The first gap of a non-separable two-dimensional optical lattice, without searching the zone

An atom in the infinite continuum has H = −(∂x² + 1.5∂y²) + V, of period 2π in each coordinate, with

V = −1.5 C₁ − 1.5 C₂ − 1.5 C₃ + C₄
C₁ = cos x
C₂ = cos y
C₃ = cos 2x
C₄ = cos 2x cos y

All quantities are dimensionless, and Eₙ(k) is the nth Bloch level. Bound Δ = min E₂(k) − max E₁(k).

Bounds are rounded outwards (lower ones down, upper ones up). Percentages and bounds on Δ come from the printed numbers.

First compare with separable potentials. For factors in [−1, 1], a product falls short of 1 by at most the sum of their shortfalls, and is at most the mean of their squares. Both bounds are exact at the origin:

−1 + cos 2x + cos y ≤ C₄ ≤ 1/2 + (1/4) cos 4x + (1/4) cos 2y
V ≥ V₋ = −1 − 1.5 cos x − 0.5 cos 2x − 0.5 cos y
V ≤ V₊ = 0.5 − 1.5 cos x − 1.5 cos 2x + 0.25 cos 4x − 1.5 cos y + 0.25 cos 2y

Their bands are sums of one-dimensional bands, whose edges are periodic or antiperiodic levels. Leaving out the constants:

axis | V₋: band 1 starts above | V₋: band 2 starts above | V₊: band 1 ends below
x | −0.866 | 0.777 | −1.283
y | −0.080 | 0.602 | −0.476

So E₁ ≤ 0.5 − 1.283 − 0.476 = −1.259 and, exciting along y, E₂ ≥ −1 − 0.866 + 0.602 = −1.264. These bounds overlap, so they don't decide whether there is a gap.

Next put walls at x, y = ±π. Every Bloch state is allowed by free (Neumann) walls, and every state within hard (Dirichlet) walls obeys any Bloch condition. So at all k, E₂ is at least the second free level N₂, and E₁ at most the first hard level D₁. The box's states separate by parity. Term by term V ≥ −(1.5×1 + 1.5×1 + 1.5×1 + 1×1) = −5.5, and subdividing the cell proves V ≥ v = −3.51.

The factor cosⁿ(x/2) vanishes on the walls, and has ⟨−∂x²⟩ = n²/(8n − 4) and ⟨cos hx⟩ = n!²/[(n − h)!(n + h)!]. The product with n = 4 and 2 has kinetic energy 4/7 + 1/2, and ⟨C₁⟩ = 4/5, ⟨C₂⟩ = 2/3, ⟨C₃⟩ = 2/5 and ⟨C₄⟩ = 4/15. So D₁ ≤ −1.461, which with the bound from V₋ gives Δ ≥ 0.197.

N₂ is the least of the second all-even free level and the other parities' lowest ones. To see how one is bounded, take the lowest that is odd only in y.

function | kinetic energy t | mean square
f₁ = sin(y/2) | 0.375 | 1/2
f₂ = cos x sin(y/2) | 1.375 | 1/4
f₃ = sin(3y/2) | 3.375 | 1/2
f₄ = cos 2x sin(y/2) | 4.375 | 1/4
f₅ = cos x sin(3y/2) | 4.375 | 1/4
f₆ = cos 2x sin(3y/2) | 7.375 | 1/4
f₇ = cos 3x sin(y/2) | 9.375 | 1/4
f₈ = cos 3x sin(3y/2) | 12.375 | 1/4

C₁f₁ = f₂
C₂f₁ = −(1/2) f₁ + (1/2) f₃
C₃f₁ = f₄
C₄f₁ = −(1/2) f₄ + (1/2) f₆
Vf₁ = 0.75 f₁ − 1.5 f₂ − 0.75 f₃ − 2 f₄ + 0.5 f₆
C₁f₂ = (1/2) f₁ + (1/2) f₄
C₂f₂ = −(1/2) f₂ + (1/2) f₅
C₃f₂ = (1/2) f₂ + (1/2) f₇
C₄f₂ = −(1/4) f₂ + (1/4) f₅ − (1/4) f₇ + (1/4) f₈
Vf₂ = −0.75 f₁ − 0.25 f₂ − 0.75 f₄ − 0.5 f₅ − f₇ + 0.25 f₈

Orthogonal to f₁ and f₂, H ≥ t + v ≥ 3.375 − 3.51 = −0.135. So E = −1.4 is a lower bound if the Schur complement of H − E on f₁ and f₂ is nonnegative. Each other function lowers that by at most the product of its couplings over t + v − E, which leaves 1/2 × [[a, b], [b, c]], with
a = 2.525 − 0.5625/1.265 − 2/2.265 − 0.125/5.265 ≥ 1.173
c = 1.2625 − 0.40625/2.265 − 0.5/7.265 − 0.03125/10.265 ≥ 1.011
|b| = |−0.75 − 0.75/2.265| ≤ 1.082
As a > 0 and ac ≥ b², this level is at least −1.4. That is no better than the −1.264 from V₋.

In large bases of sines and cosines, Ritz's method and a Schur complement, with V ≥ −3.51 on the omitted functions, give:

walls | first function | its energy | lowest level | second level
free | 1 | 0 | [−1.619, −1.618] | [0.367, 0.368]
free | sin(y/2) | 1.125 | [−0.54430, −0.54429] | –
free | sin(x/2) | 1 | [0.270, 0.271] | –
free | sin(x/2) sin(y/2) | 2.125 | [1.730, 1.731] | –
hard | cos(x/2) cos(y/2) | −0.875 | [−1.52386, −1.52385] | –

So N₂ ≥ −0.54430, from the sin(y/2) level, D₁ ≤ −1.52385, and Δ ≥ 0.97955. Conversely, E₂ ≤ −0.54429 at k = (0, 1/2) and E₁ ≥ −1.52386 at (1/2, 1/2), so Δ ≤ 0.97957. Reflected in the walls, a box's states are Bloch states, and here the walls lose nothing within the precision. Smaller bases, with at least one function for each level, fall short of that upper bound on Δ as follows.

kinetic energy up to | free functions | N₂ ≥ | D₁ ≤ | Δ ≥ | relative shortfall | time
1 | 5 | −2.54 | −0.87 | −1.67 | 270% | 17 ms
2.5 | 10 | −1.40 | −0.87 | −0.53 | 154% | 34 ms
5 | 17 | −0.60 | −1.44 | 0.84 | 14% | 22 ms
10 | 33 | −0.5464 | −1.5191 | 0.9727 | 0.70% | 18 ms
20 | 60 | −0.54436 | −1.52363 | 0.97927 | 0.031% | 25 ms
40 | 117 | −0.54430 | −1.52385 | 0.97955 | 0.0020% | 31 ms

Moving one pair of walls to 0 and 2π gives N₂ ≥ −1.614 and D₁ ≤ 0.315 for x; N₂ ≥ −1.53 and D₁ ≤ −0.541 for y. Each of these fails to separate the bands.